A two-dimensional donor in a disc with a magnetic field and a Robin wall: Temple and Lehmann bounds

In effective atomic units, H = ½(−i∇ + A)² − 1/r acts in the 2D continuum region r < 8, with ∂ψ/∂r = −0.25ψ at r = 8. The vector potential A_φ = 0.05r describes a uniform field B = 0.1. States go as e^(imφ). Enclose E, the lowest level with m = −3. Levels are counted within that sector.

Bounds, including intermediate ones, are rounded outwards (lower ones down, upper ones up). Gaps and percentages come from the printed numbers.

If E < ρ ≤ E₂, the second level, then (H − E)(H − ρ) ≥ 0. That gives Temple's E ≥ ⟨H⟩ − variance/(ρ − ⟨H⟩) whenever ⟨H⟩ < ρ. Here ½(m/r + A_φ)² = 4.5/r² − 0.15 + 0.00125r². A polynomial with one node whose local energy Hψ/ψ is proved to exceed 0.196 shows that E₂ does too. Rounding down, take ρ = 0.19.

Put r = 8x and write the radial function as r³ f(x). On 0 < x < 1,
  Hf = [−25x f″ − 175f′ − (400 + 480x − 256x³)f]/(3200x).
The measure is x⁷ dx, and f needs f′(1) = −5f(1). The first three basis functions are
  f₁ = 6 − 5x,  Hf₁ = −(61/128)/x − 11/40 + (3/4)x + (12/25)x² − (2/5)x³
  f₂ = 7x − 6x²,  Hf₂ = −(49/128)/x − 1/8 − (3/10)x + (9/10)x² + (14/25)x³ − (12/25)x⁴
  f₃ = 8x² − 7x³,  Hf₃ = −1 + (61/128)x − (13/40)x² + (21/20)x³ + (16/25)x⁴ − (14/25)x⁵
i, j | ⟨fᵢ, fⱼ⟩ | ⟨fᵢ, Hfⱼ⟩ | ⟨Hfᵢ, Hfⱼ⟩
1, 1 | 1/3 | −1845023/88704000 | ≈0.00324681076
1, 2 | 97/330 | −511573/32947200 | ≈0.00353496889
2, 2 | 29/110 | −2341663/230630400 | ≈0.00418493693
1, 3 | 173/660 | −96191/8236800 | ≈0.00385112049
2, 3 | 409/1716 | −138181/22176000 | ≈0.00487307475
3, 3 | 17/78 | −417463/192192000 | ≈0.00598447613

Alone, f₁ has ⟨H⟩ ≈ −0.0624 and variance 0.005847. Subtracting 0.005847/0.2524 ≈ 0.0232 gives E ≥ −0.0856.
The 2×2 secular equation ε² − 0.175871ε − 0.0202262 ≈ 0 has roots −0.079273 and 0.25515 (rounded up), so E ≤ −0.079273. Lehmann's vector, which maximizes the Temple bound, is near
  f = 5f₁ − 3f₂ = 30 − 46x + 18x²,
  Hf = −(79/64)/x − 1 + (93/20)x − (3/10)x² − (92/25)x³ + (36/25)x⁴,
with ⟨H⟩ ≈ −0.077104 and variance 8.275e-4. Subtracting 8.275e-4/0.2671 ≈ 0.003098 gives E ≥ −0.08021.
The 3×3 secular equation ε³ − 0.924699ε² + 0.0788976ε + 0.0127653 ≈ 0 has roots −0.080095, 0.19740 and 0.80740 (rounded up), so E ≤ −0.080095. Lehmann's vector is near
  f = 27f₁ − 31f₂ + 10f₃ = 162 − 352x + 266x² − 70x³,
  Hf = −1/x − 271/20 + (10981/320)x − (1819/100)x² − (883/50)x³ + (532/25)x⁴ − (28/5)x⁵,
with ⟨H⟩ ≈ −0.079946 and variance 4.459e-5. Subtracting 4.459e-5/0.2699 ≈ 0.000165 gives E ≥ −0.080111.

More polynomials close the gap, which is given relative to Δ = E₂ − E ≈ 0.277:
functions | Ritz upper | Temple with Ritz's vector | Lehmann lower | gap/Δ | seconds
1 | −0.062 | −0.086 | −0.086 | 0.087 | 0.002
2 | −0.07927 | −0.08196 | −0.08020 | 0.0034 | 0.002
3 | −0.080095 | −0.080124 | −0.080110 | 5.4e-5 | 0.004
4 | −0.0800984 | −0.0801002 | −0.0800996 | 4.3e-6 | 0.005
6 | −0.0800986129 | −0.0800986146 | −0.0800986143 | 5.1e-9 | 0.009

At ρ = 0.19, raising the lower bound from −0.080110 to −0.0800986143 closes 76% of the 3-function gap.

Local-energy bounds on the same level with ∂ψ/∂r = −σψ at r = 8:
σ | lower | upper
0 | −0.11651 | −0.11650
0.1 | −0.09934 | −0.09933
1 | −0.03806 | −0.03805
∞ (ψ = 0) | −0.00061 | −0.00060